A lower bound worked in full for AsO₂, (5e, 4o)

The model geometry is C2v, with these bond lengths in Å: each As–O 1.63. Angle: O1–As–O2 126°. H is the Coulomb Hamiltonian of 5 electrons in the 4 natural orbitals of a ²A₂ CASSCF/cc-pVDZ solution, with 22 inner orbitals (11 a₁, 1 a₂, 3 b₁, 7 b₂) kept full.

Orbitals (C2v labels; main atomic weights):
1 (a₁): on As; As 4s 62%, As 4p 21%
2 (b₁): π(As–O); O 2p 59%, As 4p 40%
3 (a₂): nonbonding π; O 2p 99%
4 (b₁): π*(As–O); As 4p 59%, O 2p 41%

With E_pq = Σ_σ a†_pσ a_qσ, and leaving out the constant energy of the nuclei and inner orbitals, H = Σ h_pq E_pq + ½ Σ (pq|rs)(E_pq E_rs − δ_qr E_ps). The integrals below, rounded to whole millihartrees (mEh), define this finite model, whose lower bounds say nothing about the continuum. Those not related to them by permutation symmetry are zero.
h₁₁ = −1891, h₂₂ = −1798, h₃₃ = −1733, h₄₄ = −1522, h₂₄ = −21
(11|11) = 449, (22|22) = 371, (33|33) = 482, (44|44) = 379, (11|22) = 323, (11|33) = 291, (11|44) = 349, (22|33) = 397, (22|44) = 368, (33|44) = 385
(12|12) = 27, (13|13) = 8, (14|14) = 55, (23|23) = 183, (24|24) = 90, (34|34) = 138
(11|24) = −44, (12|14) = −29, (22|24) = 34, (23|34) = 153, (24|33) = 107, (24|44) = 20

Enclose its lowest doublet energy E by a trial state and a certificate short enough to check.

Energy bounds are rounded outwards (lower ones down, upper ones up), and floors on eigenvalues and the certificate's constant are rounded down. Gaps come from the printed energies.

The determinant Φ with occupations |2210⟩ has E₀ = 2h₁₁ + 2h₂₂ + h₃₃ + (11|11) + (22|22) + 4(11|22) + 2(11|33) + 2(22|33) − 2(12|12) − (13|13) − (23|23) = −5868. These orthogonal functions have its spin:
E₃₂E₄₃Φ, with squared norm 2 and coupling to Φ −h₂₄ − 2(11|24) + (12|14) − (22|24) + 2(23|34) − (24|33) = 245
E₄₂²Φ/2, with coupling to Φ (24|24) = 90, lies −2h₂₂ + 2h₄₄ − (22|22) + (44|44) − 4(11|22) + 4(11|44) − 2(22|33) + 2(33|44) + 2(12|12) − 2(14|14) + (23|23) − (34|34) = 629 above it
E₄₁²Φ/2, with coupling to Φ (14|14) = 55
On Φ and these, H − E₀ has the lower triangle [0; 245, 1074; 90, −200, 629; 55, −29, 27, 780]. The coefficients 1, −0.23, −0.19, −0.07 give E ≤ −5868 − 88.9521/1.1468 ≤ −5945.56. Full CI, which is numerically exact, gives E ≤ −5958.615, so the correlation energy E₀ − E is 90.615 mEh.

On 5 electrons, H is a sum over pairs of K = (h + h′)/4 + v, where h and h′ act on the pair's two electrons and v is their repulsion. A doublet has on average 4 singlet and 6 triplet pairs. Each costs at least K's lowest eigenvalue for its spin (the D condition). The normalized pair 11 has 2×(−1891)/4 + 449 = −496.5, and 12 has (−1891 − 1798)/4 + 323 ± 27. Here are K's blocks, as rounded lower triangles, each with a floor on its eigenvalues that was proved by exact elimination.
Singlet 11, 22, 24, 33, 44: [−496.5; 27.0, −528.0; −41.0, 40.7, −372.0; 8.0, 183.0, 216.4, −384.5; 55.0, 90.0, 20.9, 138.0, −382.0] ≥ −690.5
Singlet 12, 14: [−572.3; −78.3, −449.3] ≥ −610.4
Singlet 13: −607.0
Singlet 23, 34: [−302.8; 254.8, −290.8] ≥ −551.7
Triplet 12, 14: [−626.3; −20.3, −559.3] ≥ −632.0
Triplet 13: −623.0
Triplet 23, 34: [−668.8; 51.3, −566.8] ≥ −690.2
Triplet 24: −552.0
So E ≥ −4×690.5 − 6×690.2 = −6903.2, a gap of 1042% of the correlation energy.

Holes give the Q condition. The full shell has the Fock elements F₁₁ = −1891 + 449 + 2×323 − 27 + 2×291 − 8 + 2×349 − 55 = 394, F₂₂ = −1798 + 371 + 2×323 − 27 + 2×397 − 183 + 2×368 − 90 = 449, F₃₃ = −1733 + 482 + 2×291 − 8 + 2×397 − 183 + 2×385 − 138 = 566, F₄₄ = −1522 + 379 + 2×349 − 55 + 2×368 − 90 + 2×385 − 138 = 778 and F₂₄ = 35, and the energy tr(h + F) = −4757. Its 3 holes have −F for h and the same repulsion, and form 1.5 singlet and 1.5 triplet pairs.
Singlet 11, 22, 24, 33, 44: [55.0; 27.0, −78.0; −41.0, 23.3, −155.5; 8.0, 183.0, 216.4, −84.0; 55.0, 90.0, 3.5, 138.0, −399.0] ≥ −476.3
Singlet 12, 14: [−71.5; −90.5, −182.0] ≥ −232.8
Singlet 13: −181.0
Singlet 23, 34: [72.5; 242.5, −149.0] ≥ −304.9
Triplet 12, 14: [−125.5; −32.5, −292.0] ≥ −298.2
Triplet 13: −197.0
Triplet 23, 34: [−293.5; 63.5, −425.0] ≥ −450.7
Triplet 24: −335.5
So E ≥ −4757 − 1.5×476.3 − 1.5×450.7 = −6147.5, a gap of 208%.

Subtracting squares first does better. Let γ_pq = ⟨E_pq⟩ and Γ_pq,rs = Σ_στ ⟨a†_pσ a†_qτ a_sτ a_rσ⟩ = Γ_qp,sr = Γ_rs,pq in a real state, so that ⟨H⟩ = Σ h_pq γ_pq + ½ Σ (pr|qs) Γ_pq,rs. ‖B‖² is ⟨B†B⟩ summed over any spin components, and P†_pq = a†_p↑a†_q↓ + a†_q↑a†_p↓ (one term if p = q).
s₁ = ‖P†₂₃ + 0.53P†₃₄‖² = 2.5618 − γ₂₂ − 1.2809γ₃₃ − 0.2809γ₄₄ − 1.06γ₂₄ + Γ₂₃,₂₃ + Γ₂₃,₃₂ + 0.2809Γ₃₄,₃₄ + 0.2809Γ₃₄,₄₃ + 1.06Γ₂₃,₃₄ + 1.06Γ₂₃,₄₃
s₂ = ‖E₂₃ + 0.79E₃₄ + 0.36E₄₃ + 0.3E₃₂‖² = 0.09γ₂₂ + 1.1296γ₃₃ + 0.6241γ₄₄ + 0.474γ₂₄ + 1.09Γ₂₃,₃₂ + 0.7537Γ₃₄,₄₃ + 0.6Γ₂₂,₃₃ + 1.194Γ₂₃,₃₄ + 1.796Γ₂₄,₃₃ + 0.5688Γ₃₃,₄₄
s₃ = ‖P†₃₃ + 0.64P†₂₂ + 0.2P†₄₄‖² = 1.4496 − 0.4096γ₂₂ − γ₃₃ − 0.04γ₄₄ + 0.2048Γ₂₂,₂₂ + 0.5Γ₃₃,₃₃ + 0.02Γ₄₄,₄₄ + 0.64Γ₂₂,₃₃ + 0.128Γ₂₂,₄₄ + 0.2Γ₃₃,₄₄
s₄ = ‖P†₁₁ + 0.41P†₂₂ + 0.21P†₄₄‖² = 1.2122 − γ₁₁ − 0.1681γ₂₂ − 0.0441γ₄₄ + 0.5Γ₁₁,₁₁ + 0.08405Γ₂₂,₂₂ + 0.02205Γ₄₄,₄₄ + 0.41Γ₁₁,₂₂ + 0.21Γ₁₁,₄₄ + 0.0861Γ₂₂,₄₄
s₅ = ‖P†₂₂ − 0.94P†₁₁ + 0.67P†₂₄‖² = 2.7814 − 0.8836γ₁₁ − 1.4489γ₂₂ − 0.4489γ₄₄ − 1.34γ₂₄ + 0.4418Γ₁₁,₁₁ + 0.5Γ₂₂,₂₂ + 0.4489Γ₂₄,₂₄ + 0.4489Γ₂₄,₄₂ − 0.94Γ₁₁,₂₂ − 1.2596Γ₁₁,₂₄ + 1.34Γ₂₂,₂₄
s₆ = ‖P†₁₄ − 0.63P†₁₂‖² = 2.7938 − 1.3969γ₁₁ − 0.3969γ₂₂ − γ₄₄ + 1.26γ₂₄ + 0.3969Γ₁₂,₁₂ + 0.3969Γ₁₂,₂₁ + Γ₁₄,₁₄ + Γ₁₄,₄₁ − 1.26Γ₁₂,₁₄ − 1.26Γ₁₂,₄₁
s₇ = ‖P†₁₂ + 0.63P†₁₄‖² = 2.7938 − 1.3969γ₁₁ − γ₂₂ − 0.3969γ₄₄ − 1.26γ₂₄ + Γ₁₂,₁₂ + Γ₁₂,₂₁ + 0.3969Γ₁₄,₁₄ + 0.3969Γ₁₄,₄₁ + 1.26Γ₁₂,₁₄ + 1.26Γ₁₂,₄₁
s₈ = ‖P†₁₃‖² = 2 − γ₁₁ − γ₃₃ + Γ₁₃,₁₃ + Γ₁₃,₃₁

In ⟨H⟩ − 161.9s₁ − 50s₂ − 204s₃ − 178s₄ − 54s₅ − 84.6s₆ − 38.6s₇ − 53.1s₈, these coefficients change:
constant: −2.5618×161.9 − 1.4496×204 − 1.2122×178 − 2.7814×54 − 2.7938×84.6 − 2.7938×38.6 − 2×53.1 ≥ −1526.84
γ₁₁: −1891 + 178 + 0.8836×54 + 1.3969×84.6 + 1.3969×38.6 + 53.1 ≈ −1440.09
γ₂₂: −1798 + 161.9 − 0.09×50 + 0.4096×204 + 0.1681×178 + 1.4489×54 + 0.3969×84.6 + 38.6 ≈ −1376.7
γ₃₃: −1733 + 1.2809×161.9 − 1.1296×50 + 204 + 53.1 ≈ −1325
γ₄₄: −1522 + 0.2809×161.9 − 0.6241×50 + 0.04×204 + 0.0441×178 + 0.4489×54 + 84.6 + 0.3969×38.6 ≈ −1367.56
γ₂₄: −42 + 1.06×161.9 − 0.474×50 + 1.34×54 − 1.26×84.6 + 1.26×38.6 ≈ 120.31
Γ₁₁,₁₁: 224.5 − 0.5×178 − 0.4418×54 ≈ 111.64
Γ₁₂,₁₂: 323 − 0.3969×84.6 − 38.6 ≈ 250.82
Γ₁₂,₂₁: 27 − 0.3969×84.6 − 38.6 ≈ −45.18
Γ₁₃,₁₃: 291 − 53.1 = 237.9
Γ₁₃,₃₁: 8 − 53.1 = −45.1
Γ₁₄,₁₄: 349 − 84.6 − 0.3969×38.6 ≈ 249.08
Γ₁₄,₄₁: 55 − 84.6 − 0.3969×38.6 ≈ −44.92
Γ₂₂,₂₂: 185.5 − 0.2048×204 − 0.08405×178 − 0.5×54 ≈ 101.76
Γ₂₃,₂₃: 397 − 161.9 = 235.1
Γ₂₃,₃₂: 183 − 161.9 − 1.09×50 = −33.4
Γ₂₄,₂₄: 368 − 0.4489×54 ≈ 343.76
Γ₂₄,₄₂: 90 − 0.4489×54 ≈ 65.76
Γ₃₃,₃₃: 241 − 0.5×204 = 139
Γ₃₄,₃₄: 385 − 0.2809×161.9 ≈ 339.52
Γ₃₄,₄₃: 138 − 0.2809×161.9 − 0.7537×50 ≈ 54.84
Γ₄₄,₄₄: 189.5 − 0.02×204 − 0.02205×178 ≈ 181.5
Γ₁₁,₂₂: 27 − 0.41×178 + 0.94×54 = 4.78
Γ₁₁,₂₄: −58 + 1.2596×54 ≈ 10.02
Γ₁₁,₄₄: 55 − 0.21×178 = 17.62
Γ₁₂,₁₄: −88 + 1.26×84.6 − 1.26×38.6 = −30.04
Γ₁₂,₄₁: −58 + 1.26×84.6 − 1.26×38.6 = −0.04
Γ₂₂,₂₄: 68 − 1.34×54 = −4.36
Γ₂₂,₃₃: 183 − 0.6×50 − 0.64×204 = 22.44
Γ₂₂,₄₄: 90 − 0.128×204 − 0.0861×178 ≈ 48.56
Γ₂₃,₃₄: 306 − 1.06×161.9 − 1.194×50 ≈ 74.69
Γ₂₃,₄₃: 214 − 1.06×161.9 ≈ 42.39
Γ₂₄,₃₃: 306 − 1.796×50 = 216.2
Γ₃₃,₄₄: 138 − 0.5688×50 − 0.2×204 = 68.76
Sharing each, unrounded, among its equal moments gives new integrals, and a new K.
Singlet 11, 22, 24, 33, 44: [−496.76; 4.78, −484.83; 7.08, 18.19, −276.55; 8.00, 22.44, 152.88, −384.50; 17.62, 48.56, 49.55, 68.76, −320.79] ≥ −498.56
Singlet 12, 14: [−498.55; 0.00, −497.75] ≥ −498.56
Singlet 13: at least −498.48
Singlet 23, 34: [−473.73; 73.58, −278.78] ≥ −498.39
Triplet 12, 14: [−408.20; 0.04, −407.91] ≥ −408.21
Triplet 13: at least −408.28
Triplet 23, 34: [−406.93; 1.11, −388.45] ≥ −407.00
Triplet 24: at least −408.07
So E ≥ −1526.84 − 4×498.56 − 6×408.28 = −5970.76, a gap of 13%, and with the short trial state −5970.76 ≤ E ≤ −5945.56.

What each square buys, with the weights optimized afresh each time:
square | E ≥ with those up to it | E ≥ with all but it
s₁ | −6268 | −6199
s₂ | −6243 | −6146.3
s₃ | −6219 | −6175
s₄ | −6196 | −6177
s₅ | −6161 | −6122.7
s₆ | −6117.2 | −6098.5
s₇ | −6073.1 | −6084.5
s₈ | −5970.1 | −6073.1

A semidefinite program over all squares of aa, a†a† and a†a (DQG) certifies −5959.904 (a gap of 1.4%, in 0.04 s). Adding T1 and T2′, the sums of two squares of cubic operators whose three-electron terms cancel, gives −5958.629 (a gap of 0.015%, in 0.1 s).